H₂⁺ at a bond length of 4 in a spheroidal cavity, lowest πu state: a two-sided bound from Temple's inequality, and the terms that raise the lower bound

An electron moves around two fixed nuclei on the z axis: A, of charge 1, at z = −2, and B, of charge 1, at z = 2. Its distances are a from A and b from B. A hard wall confines it to a + b ≤ 12. E is the lowest level with angular momentum 1 about the z axis. In atomic units, without the constant Coulomb energy between A and B,
  H = −∇²/2 + V, with V = −1/a − 1/b.
The task is to bound E from both sides, without a basis set. Proved bounds are rounded outwards at each step, starting from unrounded values. The window and the final percentages come from the printed energies, and a number after “at most” is rounded up.

The configurations are |a − b| ≤ 4 ≤ a + b ≤ 12. Let c = (a² + b² − 16)/(2ab), the cosine of the angle between the directions to A and B. The lowest state is unique and has no nodes beyond those that its symmetry forces, so it is χ times a function of a and b that is symmetric in a and b, where χ = x + iy. As ∇²χ = 0, ∇²(χf) = χΔf, where Δf = ∇²f + 2∇χ·∇f/χ. Then
  |∇a|² = 1, |∇b|² = 1, ∇a·∇b = c, Δa = 4/a, Δb = 4/b.

Let E₁ be the next level among states of this form, or the start of their continuum if there is none. On these states (H − E)(H − E₁) ≥ 0, as no level lies between. For a trial state with mean ⟨H⟩ < E₁ and variance σ² = ⟨H²⟩ − ⟨H⟩², that gives
  ⟨H⟩ − σ²/(E₁ − ⟨H⟩) ≤ E ≤ ⟨H⟩ (Temple's inequality).
E₁ may be replaced by a proved lower bound that is still above ⟨H⟩, but not by a variational estimate, which is too high. So first bound E₁ from below.

Share the kinetic energy between K = −κ∇²/2 − 1/a − 1/b and L = −η²∇²/2, with κ + η² = 1.
Take K first, without the wall. In every state of this symmetry ⟨1/a⟩ = ⟨1/b⟩, so both nuclei may be put at A. Dropping the condition on parity can then only lower each level. The result is hydrogen-like, with levels −2/(κn²), and among all states with this angular momentum about the axis there is one with n = 2 below those with n = 3. So its two lowest levels are at least K₀ = −1/(2κ) and K₁ = −2/(9κ).
Now take L. The spheroid lies inside a sphere of radius 6, which has lower levels. The kinetic energy's levels are η²j²/72, where for the two lowest of this symmetry j is the first zero of the Bessel function of order 3/2 (j² > 20.19) or 7/2 (j² > 48.83). So its two lowest levels are at least L₀ = 0.2804η² and L₁ = 0.6781η².
By Weyl's inequality, E₁ is at least K₁ + L₀ and at least K₀ + L₁. Scan η from 0 to 0.95 in steps of 0.05. Some of the results, including the best, are:
  η | K₁ + L₀ | K₀ + L₁
  0 | −0.223 | −0.500
  0.3 | −0.219 | −0.489
  0.6 | −0.247 | −0.538
  0.9 | −0.943 | −2.083
  0.35 | −0.219 | −0.487
The best is η = 0.35, which proves E₁ ≥ −0.219.

So use E₁ ≥ −0.219. Now take ψ = χwP exp(−S), where w = 12 − a − b vanishes on the wall. For any function g,
  H(χg exp(−S)) = χ(Wg + ∇S·∇g − Δg/2) exp(−S), with W = V + ΔS/2 − |∇S|²/2.
The variance is the mean square of Hψ/ψ − ⟨H⟩, the deviation of the local energy. Each round shows how much of it lies in a few regions, but chooses its term by scanning a fixed list of 12 terms for P and 3 for S. A constant in a denominator is tried at two values, and the better is used. Terms are ranked by the lower bound that they give. The best term, one of the next four, the one with the lowest ⟨H⟩ and a few drawn at random are shortlisted and optimized more thoroughly, and the best of them is kept. A large variational calculation, which is no part of the proof, is done first to set the regions and the constants, to measure gains and to judge when to stop.
The tables below are only computed. Those of the shortlists use unrounded values, and leave out near-ties with the best. For each state that is kept, P is optimized again after S is rounded, and ⟨H⟩ and σ² are enclosed by quadrature with rigorous error bounds.

Start with S = 0.24(a + b) and P = 1.
Then ⟨H⟩ ≈ −0.30350 and σ² ≤ 0.00164. Temple's correction is at most 0.00164/0.0844 ≤ 0.0195, which proves −0.3230 ≤ E ≤ −0.3034.

Round 1. The variance in a few regions, which may overlap, is:
  region | probability | share of σ² | mean deviation there
  min(a, b) < 1.5 | 6% | 56% | −0.09
  min(a, b) > 4 | 9% | 17% | −0.006
  c < −0.2 | 8% | 12% | −0.001
With all the parameters optimized again for each shortlisted term:
  term | its coefficient | ⟨H⟩ | σ² | lower bound
  (a − b)²/(a + b) in P | 0.080 | −0.304854 | 4.33×10⁻⁴ | −0.30990
  1/(5 + a)² + 1/(5 + b)² in P | −1100 | −0.304980 | 1.81×10⁻⁴ | −0.30709
  ab in P | no gain (meaning under about 1% of what is left to gain)
  (a + b)² in P | 0.0047 | −0.303610 | 0.00136 | −0.3197
  (a − b)² in S | −0.016 | −0.304982 | 4.18×10⁻⁴ | −0.30984
Keep 1/(5 + a)² + 1/(5 + b)² in P, although (a − b)² in S gives a lower ⟨H⟩. Rounded, S = 0.11(a + b) and P = 1 − 600(1/(5 + a)² + 1/(5 + b)²).
Then ⟨H⟩ ≈ −0.304991 and σ² ≤ 1.82×10⁻⁴. Temple's correction is at most 1.82×10⁻⁴/0.0859 ≤ 0.00212, which proves −0.30712 ≤ E ≤ −0.30499.

Round 2. The variance in a few regions, which may overlap, is:
  region | probability | share of σ² | mean deviation there
  min(a, b) < 1.5 | 7% | 20% | −0.006
  min(a, b) > 4 | 9% | 39% | 0.012
  c < −0.2 | 8% | 7% | within ±0.0005
With all the parameters optimized again for each shortlisted term:
  term | its coefficient | ⟨H⟩ | σ² | lower bound
  1/(a + b) in P | −13 | −0.304979 | 1.78×10⁻⁴ | −0.30705
  (a − b)⁶ in P | −0.00016 | −0.304991 | 1.78×10⁻⁴ | −0.30706
  (a + b)² in P | −0.0018 | −0.305079 | 1.34×10⁻⁴ | −0.30664
  a(a − b)² + b(b − a)² in P | 0.011 | −0.305115 | 1.17×10⁻⁴ | −0.30647
Keep a(a − b)² + b(b − a)² in P. Rounded, S = 0.13(a + b) and P = 1 + 600(1/(5 + a)² + 1/(5 + b)²) + 0.012(a(a − b)² + b(b − a)²).
Then ⟨H⟩ ≈ −0.305118 and σ² ≤ 1.18×10⁻⁴. Temple's correction is at most 1.18×10⁻⁴/0.0861 ≤ 0.00138, which proves −0.30650 ≤ E ≤ −0.30511.

Round 3. The variance in a few regions, which may overlap, is:
  region | probability | share of σ² | mean deviation there
  min(a, b) < 1.5 | 7% | 34% | within ±0.0005
  min(a, b) > 4 | 9% | 30% | 0.006
  c < −0.2 | 8% | 18% | 0.007
With all the parameters optimized again for each shortlisted term:
  term | its coefficient | ⟨H⟩ | σ² | lower bound
  (a − b)²/(a + b) in P | −0.61 | −0.305116 | 1.15×10⁻⁴ | −0.30645
  (a − b)² in P | 0.015 | −0.305119 | 1.12×10⁻⁴ | −0.30642
  1/(2 + a)² + 1/(2 + b)² in P | −43 | −0.305129 | 9.53×10⁻⁵ | −0.30624
  1/(2 + a) + 1/(2 + b) in P | −13 | −0.305136 | 8.21×10⁻⁵ | −0.30609
  a + b in P | no gain
Keep 1/(2 + a) + 1/(2 + b) in P. Rounded, S = 0.12(a + b) and P = 1 + 500(1/(5 + a)² + 1/(5 + b)²) + 0.007(a(a − b)² + b(b − a)²) − 17(1/(2 + a) + 1/(2 + b)).
Then ⟨H⟩ ≈ −0.3051318 and σ² ≤ 8.46×10⁻⁵. Temple's correction is at most 8.46×10⁻⁵/0.0861 ≤ 9.83×10⁻⁴, which proves −0.306115 ≤ E ≤ −0.305131.

Round 4. The variance in a few regions, which may overlap, is:
  region | probability | share of σ² | mean deviation there
  min(a, b) < 1.5 | 7% | 13% | −0.006
  min(a, b) > 4 | 9% | 50% | within ±0.0005
  c < −0.2 | 8% | 4% | 0.0031
With all the parameters optimized again for each shortlisted term:
  term | its coefficient | ⟨H⟩ | σ² | lower bound
  (a + b)² in S | −0.0019 | −0.3051410 | 6.41×10⁻⁵ | −0.305885
  1/(a + b) in P | −2.9 | −0.3051440 | 6.98×10⁻⁵ | −0.305955
  ab in P | −0.015 | −0.3051690 | 7.79×10⁻⁶ | −0.305259
  a + b in P | −0.072 | −0.3051609 | 2.28×10⁻⁵ | −0.305425
  1/(2 + a)² + 1/(2 + b)² in P | 5.0 | −0.3051602 | 2.10×10⁻⁵ | −0.305404
Keep ab in P. Rounded, S = 0.075(a + b) and P = 1 − 285(1/(5 + a)² + 1/(5 + b)²) − 0.0007(a(a − b)² + b(b − a)²) + 11.5(1/(2 + a) + 1/(2 + b)) − 0.0153ab.
Then ⟨H⟩ ≈ −0.30516924 and σ² ≤ 7.89×10⁻⁶. Temple's correction is at most 7.89×10⁻⁶/0.0861 ≤ 9.17×10⁻⁵, which proves −0.3052610 ≤ E ≤ −0.3051692.

Round 5. The variance in a few regions, which may overlap, is:
  region | probability | share of σ² | mean deviation there
  min(a, b) < 1.5 | 8% | 65% | 0.0050
  min(a, b) > 4 | 9% | 3% | 0.0006
  c < −0.2 | 8% | 36% | 0.0012
With all the parameters optimized again for each shortlisted term:
  term | its coefficient | ⟨H⟩ | σ² | lower bound
  a² + b² in P | 0.0070 | −0.3051702 | 5.57×10⁻⁶ | −0.305235
  (a + b)² in P | 0.0070 | −0.3051702 | 5.57×10⁻⁶ | −0.305235
  (a − b)²/(a + b) in P | 0.034 | −0.3051707 | 3.96×10⁻⁶ | −0.305217
Keep (a − b)²/(a + b) in P. Rounded, S = 0.064(a + b) and P = 1 − 177(1/(5 + a)² + 1/(5 + b)²) − 0.00064(a(a − b)² + b(b − a)²) + 6.004(1/(2 + a) + 1/(2 + b)) − 0.01156ab + 0.034(a − b)²/(a + b).
Then ⟨H⟩ ≈ −0.30517037 and σ² ≤ 4.10×10⁻⁶. Temple's correction is at most 4.10×10⁻⁶/0.0861 ≤ 4.77×10⁻⁵, which proves −0.3052181 ≤ E ≤ −0.3051703.

Round 6. The variance in a few regions, which may overlap, is:
  region | probability | share of σ² | mean deviation there
  min(a, b) < 1.5 | 8% | 33% | 0.0013
  min(a, b) > 4 | 9% | 17% | 0.0002
  c < −0.2 | 8% | 23% | within ±0.00005
With all the parameters optimized again for each shortlisted term:
  term | its coefficient | ⟨H⟩ | σ² | lower bound
  (a − b)⁴ in S | −0.000036 | −0.30517117 | 3.07×10⁻⁶ | −0.3052068
  1/(a + b) in P | 0.90 | −0.30517057 | 3.62×10⁻⁶ | −0.3052126
  (a − b)⁶ in P | −0.0000047 | −0.30517104 | 3.28×10⁻⁶ | −0.3052091
  (a + b)² in S | 0.0039 | −0.30517122 | 2.40×10⁻⁶ | −0.3051991
Keep (a + b)² in S. Rounded, S = 0.045(a + b) + 0.004(a + b)² and P = 1 − 205(1/(5 + a)² + 1/(5 + b)²) − 0.0017(a(a − b)² + b(b − a)²) + 6.5(1/(2 + a) + 1/(2 + b)) − 0.0217ab + 0.032(a − b)²/(a + b).
Then ⟨H⟩ ≈ −0.30517119 and σ² ≤ 2.44×10⁻⁶. Temple's correction is at most 2.44×10⁻⁶/0.0861 ≤ 2.84×10⁻⁵, which proves −0.3051996 ≤ E ≤ −0.3051711.
Only six rounds were planned, so stop here.

The window is 2.9×10⁻⁵ wide. The large variational calculation gives E ≈ −0.3051723 and E₁ ≤ 0.153 (computed). So 96% of the window lies below E, and a better bound on E₁ could cut Temple's correction by at most 82%.